The best order of 7 unequal ions in a linear harmonic trap

7 classical particles move on the x axis: 2 of kind A (charge q = 1, trap energy 0.5x²), 3 of kind B (charge q = 1, trap energy 2x²), 1 of kind C (charge q = 3, trap energy 0.5x²) and 1 of kind D (charge q = 4, trap energy 2x²). A pair at distance r adds qq′/r. Find the order in the ground state, and enclose its energy E₀.

Bounds, including the cost of other orders, are rounded outwards (lower ones down, upper ones up), and the closest rival's energy down and its slack up. Percentages come from the printed bounds.

Clusters first. Write each trap energy as kx²/2. The k total 19, so Lagrange's identity bounds the trap energy below by Σ_pairs kk′r²/38, and each pair can be minimized alone.
pair | number | energy | best r | minimum
AA | 1 | (1/38)r² + 1/r | 2.668 | 0.5621
AB | 6 | (2/19)r² + 1/r | 1.681 | 0.8923
AC | 2 | (1/38)r² + 3/r | 3.849 | 1.1693
AD | 2 | (2/19)r² + 4/r | 2.668 | 2.2485
BB | 3 | (8/19)r² + 1/r | 1.059 | 1.4165
BC | 3 | (2/19)r² + 3/r | 2.424 | 1.8561
BD | 3 | (8/19)r² + 4/r | 1.681 | 3.5693
CD | 1 | (2/19)r² + 12/r | 3.849 | 4.6771
So E₀ ≥ 37.95. The sum of a triple's three such pair energies has the minimum (certified as below) ABA 2.371 (×3), AAC 3.099 (×1), ADA 5.360 (×1), ABB 3.356 (×6), ABC 3.921 (×6), ABD 6.779 (×6), ADC 8.415 (×2), BBB 4.741 (×1), BBC 5.286 (×3), BBD 9.055 (×3), CBD 10.112 (×3). Each pair lies in 5 triples, and dividing the total by 5 gives E₀ ≥ 38.96. The 35 clusters of 4, divided by 10, give 40.38. The 21 clusters of 5, divided by 10, give 41.72.

In a fixed order each pair energy is convex in x′ − x, so it lies above its tangent at trial positions, a constant force qq′/r². The particles then decouple. With G the net force on one from the others, minimizing kx²/2 − Gx gives E ≥ E_trial − Σ (kx − G)²/(2k) for that whole order. Take ADBBBAC at −2.67, −1.3, −0.27, 0.26, 0.8, 1.61, 3.14. For each later particle, a row gives the distance, the pair energy and the force on that particle.
A₁ | 1.37, 2.91971, 2.131 | 2.4, 0.41667, 0.174 | 2.93, 0.3413, 0.116 | 3.47, 0.28818, 0.083 | 4.28, 0.23364, 0.055 | 5.81, 0.51635, 0.089
D₂ | 1.03, 3.8835, 3.77 | 1.56, 2.5641, 1.644 | 2.1, 1.90476, 0.907 | 2.91, 1.37457, 0.472 | 4.44, 2.7027, 0.609
B₃ | 0.53, 1.88679, 3.56 | 1.07, 0.93458, 0.873 | 1.88, 0.53191, 0.283 | 3.41, 0.87977, 0.258
B₄ | 0.54, 1.85185, 3.429 | 1.35, 0.74074, 0.549 | 2.88, 1.04167, 0.362
B₅ | 0.81, 1.23457, 1.524 | 2.34, 1.28205, 0.548
A₆ | 1.53, 1.96078, 1.282
particle | G | kx | slack
A₁ | −2.648 | −2.67 | 0.00024
D₂ | −5.271 | −5.2 | 0.00063
B₃ | −1.03 | −1.08 | 0.00031
B₄ | 0.98 | 1.04 | 0.00045
B₅ | 3.22 | 3.2 | 5.0×10⁻⁵
A₆ | 1.601 | 1.61 | 4.1×10⁻⁵
C₇ | 3.148 | 3.14 | 3.2×10⁻⁵
The rows' pair energies sum to 4.71585 + 12.42963 + 4.23305 + 3.63426 + 2.51662 + 1.96078, and the trap adds 14.73130. The minimum for ADBBBAC is therefore in [44.2197, 44.2215].

trial for ADBBBAC | lower | upper | gap/E₀
equal spacing 1 from −2.8, matched to the equilibrium | 29 | 50 | 47%
equilibrium rounded to 0.1 | 43.65 | 44.29 | 1.4%
equilibrium rounded to 0.01 | 44.2197 | 44.2215 | 0.0041%
equilibrium rounded to 0.001 | 44.221237 | 44.221264 | 6.1×10⁻⁵%
Measured from the final upper bound, the cluster bounds leave 14%, 12%, 8.7% and 5.7%.

The closest rival, CAABBBD, taken at −3.36, −1.9, −1.2, −0.54, −0.02, 0.52, 1.66, has the unbalanced forces −0.012, −0.043, 0.043, −0.041, 0.202, −0.13, −0.038, so it can't go below its energy less its slack, 44.376 − 0.010 = 44.366. Certifying all 210 orders (up to reflection) at their equilibria, in interval arithmetic, took 0.3 s. The table has the lowest 14 and the highest two.
rank | order | spacings | E, at least
1 | ADBBBAC | 1.36, 1.03, 0.53, 0.54, 0.81, 1.53 | 44.221258
2 | CAABBBD | 1.46, 0.71, 0.66, 0.52, 0.53, 1.14 | 44.375
3 | AABBBDC | 0.84, 0.79, 0.54, 0.52, 1.01, 2.19 | 44.863
4 | CABBBAD | 1.53, 0.80, 0.53, 0.51, 0.59, 1.04 | 45.204
5 | CABABBD | 1.51, 0.78, 0.50, 0.52, 0.52, 1.13 | 45.70
6 | AADBBBC | 0.81, 1.14, 0.95, 0.52, 0.56, 1.80 | 45.84
7 | CABBABD | 1.52, 0.80, 0.52, 0.49, 0.50, 1.12 | 45.93
8 | ADBBABC | 1.36, 1.03, 0.52, 0.54, 0.50, 1.74 | 46.23
9 | ADABBBC | 1.33, 0.97, 0.54, 0.50, 0.55, 1.78 | 46.55
10 | ABBBDAC | 1.03, 0.55, 0.52, 0.93, 1.19, 1.52 | 46.61
11 | ADBABBC | 1.35, 1.02, 0.51, 0.48, 0.54, 1.77 | 46.85
12 | ABABBDC | 0.99, 0.49, 0.54, 0.52, 1.01, 2.18 | 46.95
13 | ACBBBDA | 1.09, 1.26, 0.55, 0.53, 1.04, 1.36 | 47.00
14 | CBABBAD | 1.73, 0.50, 0.53, 0.50, 0.58, 1.04 | 47.22
209 | BADCABB | 0.44, 0.83, 1.13, 0.67, 0.41, 0.49 | 68.64
210 | BBAACDB | 0.49, 0.40, 0.44, 0.69, 1.12, 0.75 | 68.81
The first equilibrium's energy is at most 44.221259. So 44.221258 ≤ E₀ ≤ 44.221259, and the ground state is ADBBBAC. Any inequivalent order costs at least 0.15 more, about 0.34% of E₀.